An electron in a nanocrystal of tetrahedral symmetry with 32 facets

In nm, the crystal is cut out by x + y ≤ 3, x + y − z ≤ 4, x + y + z ≤ 3 and 2x + y + z ≤ 5, with their images under permutations of x, y and z and changes of two signs. Bound the lowest eigenvalue λ of the continuum −∇² with hard walls, and the confinement energy 38.1λ/m meV for an effective mass of m = 0.25 electron masses.

Bounds are rounded outwards (lower ones down, upper ones up). Gaps, percentages and energies in meV come from the printed bounds.

facet | copies | corners | area | distance from (0, 0, 0) | copies×area/distance
x + y = 3 | 12 | (2, 1, −1), (1, 2, −1), (1/2, 5/2, −1/2), (1, 2, 0), (2, 1, 0), (5/2, 1/2, −1/2) | 3√2/2 | 3√2/2 | 12
x + y − z = 4 | 4 | (1, 1, −2), (1, 2, −1), (2, 1, −1) | √3/2 | 4√3/3 | 3/2
x + y + z = 3 | 4 | (2, 1, 0), (1, 2, 0), (0, 2, 1), (0, 1, 2), (1, 0, 2), (2, 0, 1) | 3√3 | √3 | 12
2x + y + z = 5 | 12 | (5/2, 1/2, −1/2), (2, 1, 0), (2, 0, 1), (5/2, −1/2, 1/2) | √6/2 | 5√6/6 | 36/5

The volume is 18 + 8/3 + 12 + 10 = 128/3, and a ball of that volume has a lower level (Faber–Krahn), so λ ≥ 2.100. A trial state that is constant on scaled copies of the surface gives λ ≤ π²Σ(area/distance)/(3×volume) ≈ π²×32.700/(3×42.667), at most 2.522.

The section at height z or −z has the area S = 16 − 2z − 3z² for 0 ≤ z ≤ 1/2, 16 − 2z − 3z² for 1/2 ≤ z ≤ 1, 23 − 14z + 2z² for 1 ≤ z ≤ 2 and 35 − 24z + 4z² for 2 ≤ z ≤ 5/2. By Faber–Krahn in the plane it costs at least V = (2.4048255…)²π/S, so the lowest level of −f″ + Vf is a lower bound. With each slab's least V, integrate −f″ + Vf = 1.92f downwards from f(5/2) = 0:

down to z | largest S | V ≥ | −f′/f
2.4 | 0.4400 | 41.2 | 11.3
2.3 | 0.9600 | 18.9 | 6.23
2.2 | 1.560 | 11.6 | 4.47
2.1 | 2.240 | 8.11 | 3.53
2 | 3.000 | 6.05 | 2.92
1.9 | 3.620 | 5.01 | 2.50
1.8 | 4.280 | 4.24 | 2.19
1.7 | 4.980 | 3.64 | 1.94
1.6 | 5.720 | 3.17 | 1.73
1.5 | 6.500 | 2.79 | 1.55
1.4 | 7.320 | 2.48 | 1.39
1.3 | 8.180 | 2.22 | 1.25
1.2 | 9.080 | 2.00 | 1.12
1.1 | 10.02 | 1.81 | 0.994
1 | 11.00 | 1.65 | 0.879
0.9 | 11.77 | 1.54 | 0.773
0.8 | 12.48 | 1.45 | 0.674
0.7 | 13.13 | 1.38 | 0.581
0.6 | 13.72 | 1.32 | 0.492
0.5 | 14.25 | 1.27 | 0.407
0.4 | 14.72 | 1.23 | 0.324
0.3 | 15.13 | 1.20 | 0.244
0.2 | 15.48 | 1.17 | 0.165
0.1 | 15.77 | 1.15 | 0.086
0 | 16.00 | 1.13 | 0.0071

With no node and f still growing at the middle, λ ≥ 1.92. Among states even under x ↔ y and x ↔ −y, Liu's Crouzeix–Raviart bound (12662 faces) puts the first two levels above 2.10 and 3.88. Given the second, Lehmann–Goerisch turns each Ritz upper bound into a lower one, here with polynomials on 102 tetrahedra:

degree | functions | lower | upper | gap/upper | time
2 | 117 | 2.19 | 2.35 | 6.8% | 30 ms
3 | 414 | 2.2758 | 2.2837 | 0.35% | 70 ms
4 | 1006 | 2.2792 | 2.2815 | 0.10% | 0.2 s
6 | 3483 | 2.28046 | 2.28084 | 0.017% | 1.1 s

With 2.28046 ≤ λ ≤ 2.28084, the energy is 347.542 to 347.601 meV, of which Faber–Krahn proves 92% and the slices 84%. The lowest level that is odd under x ↔ y lies in [4.508, 4.521], by the same method, so it is 339.4 to 341.5 meV higher.